A sum of squares for two coupled anharmonic coordinates

(a) A particle in two dimensions has H = −∇² + V with V = x⁴ + x²y²/4 + 9y⁴ − xy/2 − y²/4 (ħ²/2m = 1). E₀ is its lowest energy. Enclose E₀ between a sum of squares and a Gaussian.
(b) As in (a), with V = x⁴ + x²y²/4 + 9y⁴ − xy − y²/4.
(c) As in (a), with V = x⁴ + x²y²/4 + 9y⁴ − 4xy − y²/4.

Bounds are rounded outwards (lower ones down, upper ones up). Gaps and percentages come from the rounded numbers as printed.

(a) For any real vector field W, H = ΣAᵢ†Aᵢ + U with Aᵢ = ∂ᵢ + Wᵢ and U = V + div W − |W|². So E₀ ≥ min U.

W = (x, y) has div W = 2 and |W|² = x² + y², so
  U = x⁴ + x²y²/4 + 9y⁴ − x² − xy/2 − 5y²/4 + 2
    = (x² − 3y²/8 − 1/2)² + (567/64)(y² − 4/27)² + (xy − 1/4)² + y² + 215/144
and E₀ ≥ 215/144 > 1.49.

W = (x, 2y) has div W = 3 and |W|² = x² + 4y², so
  U = x⁴ + x²y²/4 + 9y⁴ − x² − xy/2 − 17y²/4 + 3
    = (x² − y²/8 − 1/2)² + (575/64)(y² − 28/115)² + (1/2)(xy − 1/2)² + 385/184
and E₀ ≥ 385/184 > 2.09.

W = (x − y/12, 2y − x/12) has div W = 3 and |W|² = 145x²/144 − xy/2 + 577y²/144, so
  U = x⁴ + x²y²/4 + 9y⁴ − 145x²/144 − 613y²/144 + 3
    = (x² + y²/8 − 169/288)² + (575/64)(y² − 947/4140)² + x²/6 + 86863/39744
and E₀ ≥ 86863/39744 > 2.18.

Upper bound. Let ψ² be Gaussian with covariance C = [[α, κ], [κ, β]] and mean 0, so that its kinetic energy is tr C⁻¹/4. Here ⟨V⟩ = 3α² + αβ/4 + κ²/2 + 27β² − κ/2 − β/4. With α = 1/3, β = 1/6 and κ = 0, E₀ ≤ (3/4 + 3/2) + (1/3 + 1/72 + 3/4 − 1/24) = 119/36 < 3.31.

So 2.18 ≤ E₀ ≤ 3.31, a gap of 35% of the zero-point energy (3.25). Numerically (uncertified) E₀ ≈ 3.236. On the same scale the lower bounds 1.49, 2.09 and 2.18 miss it by 54%, 35% and 32%, and the upper by 2.3%.

(b) W = (x, y) has div W = 2 and |W|² = x² + y², so
  U = x⁴ + x²y²/4 + 9y⁴ − x² − xy − 5y²/4 + 2
    = (x² − 7y²/8 − 1/2)² + (527/64)(y² − 4/31)² + 2(xy − 1/4)² + 369/248
and E₀ ≥ 369/248 > 1.48.

W = (x, 2y) has div W = 3 and |W|² = x² + 4y², so
  U = x⁴ + x²y²/4 + 9y⁴ − x² − xy − 17y²/4 + 3
    = (x² − 3y²/8 − 1/2)² + (567/64)(y² − 148/567)² + (xy − 1/2)² + 4301/2268
and E₀ ≥ 4301/2268 > 1.89.

W = (x − y/6, 2y − x/6) has div W = 3 and |W|² = 37x²/36 − xy + 145y²/36, so
  U = x⁴ + x²y²/4 + 9y⁴ − 37x²/36 − 77y²/18 + 3
    = (x² + y²/8 − 37/72)² + (575/64)(y² − 239/1035)² + 2803/1242
and E₀ ≥ 2803/1242 > 2.25.

Upper bound. Here ⟨V⟩ = 3α² + αβ/4 + κ²/2 + 27β² − κ − β/4. With α = 1/3, β = 1/6 and κ = 0, E₀ ≤ (3/4 + 3/2) + (1/3 + 1/72 + 3/4 − 1/24) = 119/36 < 3.31.

So 2.25 ≤ E₀ ≤ 3.31, a gap of 32% of the zero-point energy (3.28). Numerically (uncertified) E₀ ≈ 3.231. On the same scale the lower bounds 1.48, 1.89 and 2.25 miss it by 53%, 41% and 30%, and the upper by 2.4%.

(c) W = (x, y) has div W = 2 and |W|² = x² + y², so
  U = x⁴ + x²y²/4 + 9y⁴ − x² − 4xy − 5y²/4 + 2
    = (x² − 3y²/8 − 1)² + (567/64)(y² − 160/567)² + (xy − 1/2)² + (x − 3y/2)² + 3y²/4 + 101/2268
and E₀ ≥ 101/2268 > 0.04.

W = (x/2, 3y/2) has div W = 2 and |W|² = x²/4 + 9y²/4, so
  U = x⁴ + x²y²/4 + 9y⁴ − x²/4 − 4xy − 5y²/2 + 2
    = (x² − 3y²/8 − 5/8)² + (567/64)(y² − 191/567)² + (xy − 1/2)² + (x − 3y/2)² + 3y²/4 + 803/2268
and E₀ ≥ 803/2268 > 0.35.

W = (x − 2y/3, 2y − 2x/3) has div W = 3 and |W|² = 13x²/9 − 4xy + 40y²/9, so
  U = x⁴ + x²y²/4 + 9y⁴ − 13x²/9 − 169y²/36 + 3
    = (x² + y²/8 − 13/18)² + (575/64)(y² − 52/207)² + 1187/621
and E₀ ≥ 1187/621 > 1.91.

Upper bound. Here ⟨V⟩ = 3α² + αβ/4 + κ²/2 + 27β² − 4κ − β/4. With α = 1/3, β = 1/6 and κ = 1/30, E₀ ≤ (75/98 + 75/49) + (1/3 + 13/900 + 3/4 − 2/15 − 1/24) < 3.22.

So 1.91 ≤ E₀ ≤ 3.22, a gap of 34% of the zero-point energy (3.80). Numerically (uncertified) E₀ ≈ 3.115. On the same scale the lower bounds 0.04, 0.35 and 1.91 miss it by 81%, 73% and 32%, and the upper by 2.8%.